Classical Heisenberg spins on the oblique lattice, with J₁, J₂, J₃, J₅ and J₅′

The infinite oblique lattice consists of the integer points (x, y), with metric R² = 3x² + 2xy + 4y². Each site has a classical unit vector S in three dimensions, and H = Σ J Sᵢ·Sⱼ, counting each pair once, with couplings labelled by symmetry class.

class | R² | example | pairs per site
1 | 3 | (0,0) to (1,0) | 1
2 | 4 | (0,0) to (0,1) | 1
3 | 5 | (1,0) to (0,1) | 1
5 | 12 | (2,0) to (0,1), no site at its midpoint | 1
5′ | 12 | (0,0) to (2,0), a site at its midpoint | 1

Bound the ground-state energy per site, E₀, for (J₁, J₂, J₃, J₅, J₅′) = (−5, −5, −3, −2, 1), (8, 6, −3, 2, 1), (3, 1, 1, −1, 1) and (10, 1, 5, 3, −5).

The Luttinger–Tisza method relaxes |S| = 1 on every site to ⟨|S|²⟩ = 1 on average. The energy is then a quadratic form in Fourier modes, so E₀ ≥ min λ(k), where λ is Λ = ½ Σ J e^(ik·r), summed over the separations r. Here k·r = ux + vy.
Λ = J₁ cos u + J₂ cos v + J₃ cos(u−v) + J₅ cos(2u−v) + J₅′ cos 2u

Symmetric points of the zone give:
k₁ = (0°, 0°): J₁ + J₂ + J₃ + J₅ + J₅′
k₂ = (180°, 0°): J₂ + J₅ + J₅′ − J₁ − J₃
k₃ = (0°, 180°): J₁ − J₂ − J₃ − J₅ + J₅′
k₄ = (180°, 180°): J₃ + J₅′ − J₁ − J₂ − J₅

For (−5, −5, −3, −2, 1), in terms of each class's mean C = ⟨Sᵢ·Sⱼ⟩, the energy per site is E = −5C₁ − 5C₂ − 3C₃ − 2C₅ + C₅′ ≥ −16. A squared sum of the spins a, b, c, … of a cluster is never negative, and averaging it over the cluster's symmetry images constrains these means. Brackets give the classes of its pairs.
On the triangle a (0,0), b (2,0), c (0,1) [ac in class 2; bc in 5; ab in 5′], ⟨|a + b − 2c|²⟩ = 6 − 4C₂ − 4C₅ + 2C₅′, so L₁ = 3 − 2C₂ − 2C₅ + C₅′ ≥ 0. So E + 14 = L₁ + 5(1 − C₁) + 3(1 − C₂) + 3(1 − C₃) ≥ 0.
In floating point, λ = −14, 2, 6, 10 at the symmetric points. The least found is −14, at k₁.
Collinear spins at azimuth k·r on the site at r, with k = (0°, 0°), all at polar angle 90° (as whenever none is given), have C = (1, 1, 1, 1, 1) and E = −14. So E₀ = −14. Relative to the size of the upper bound, the gaps were 14% (bonds) and 0 (squares).

For (8, 6, −3, 2, 1), E = 8C₁ + 6C₂ − 3C₃ + 2C₅ + C₅′ ≥ −20.
On the sites of L₁, ⟨|a + b + 2c|²⟩ = 6 + 4C₂ + 4C₅ + 2C₅′, so L₂ = 3 + 2C₂ + 2C₅ + C₅′ ≥ 0. So E + 18 = L₂ + 8(1 + C₁) + 4(1 + C₂) + 3(1 − C₃) ≥ 0.
Here λ = 14, 4, 4, −18 at the symmetric points. The least found is −18, at k₄.
Collinear spins with k = (180°, 180°) have C = (−1, −1, 1, −1, 1) and E = −18. So E₀ = −18. The gaps were 11% (bonds) and 0 (squares). The lower bound used only ⟨|S|²⟩ = 1, so it holds for every mode. The uniform mode has eigenvalue 14, so at magnetization M, E ≥ −18 + 32M², and a field h ≥ 64, which adds −hM, saturates the spins.

For (3, 1, 1, −1, 1), E = 3C₁ + C₂ + C₃ − C₅ + C₅′ ≥ −7.
On the straight row a (0,0), b (1,0), c (2,0) [ab, bc in 1; ac in 5′], L₃ = ⟨|a + b + c|²⟩ = 3 + 4C₁ + 2C₅′ ≥ 0.
On (0,0), (1,0), (0,1) [ab in 1; ac in 2; bc in 3], L₄ = ⟨|a + b + c|²⟩ = 3 + 2C₁ + 2C₂ + 2C₃ ≥ 0. So E + 4 = (1/2)L₃ + (1/2)L₄ + (1 − C₅) ≥ 0.
Here λ = 5, −3, 3, −1 at the symmetric points. A numerical search suggests the line k = (q, −q). Along it, with t = cos q, λ = −4t³ + 4t² + 7t − 2, which is least at t = −1/2. The least found is −4, at k = (120°, −120°).
Coplanar spins with k = (120°, −120°) have C = (−1/2, −1/2, −1/2, 1, −1/2) and E = −4. So E₀ = −4. The gaps were 75% (bonds) and 0 (squares).

For (10, 1, 5, 3, −5), E = 10C₁ + C₂ + 5C₃ + 3C₅ − 5C₅′ ≥ −24.
On the sites of L₄, ⟨|2a + b − c|²⟩ = 6 + 4C₁ − 4C₂ − 2C₃, so L₅ = 3 + 2C₁ − 2C₂ − C₃ ≥ 0.
On the parallelogram a (0,0), b (1,0), c (−1,1), d (0,1) [ab, cd in 1; ad in 2; ac, bd in 3; bc in 5], ⟨|a + b + c + d|²⟩ = 4 + 4C₁ + 2C₂ + 4C₃ + 2C₅, so L₆ = 2 + 2C₁ + C₂ + 2C₃ + C₅ ≥ 0. So E + 16 = L₅ + 3L₆ + 2(1 + C₁) + 5(1 − C₅′) ≥ 0.
Here λ = 14, −16, −4, −14 at the symmetric points. The least found is −16, at k₂.
Collinear spins with k = (180°, 0°) have C = (−1, 1, −1, 1, 1) and E = −16. So E₀ = −16. The gaps were 50% (bonds) and 0 (squares).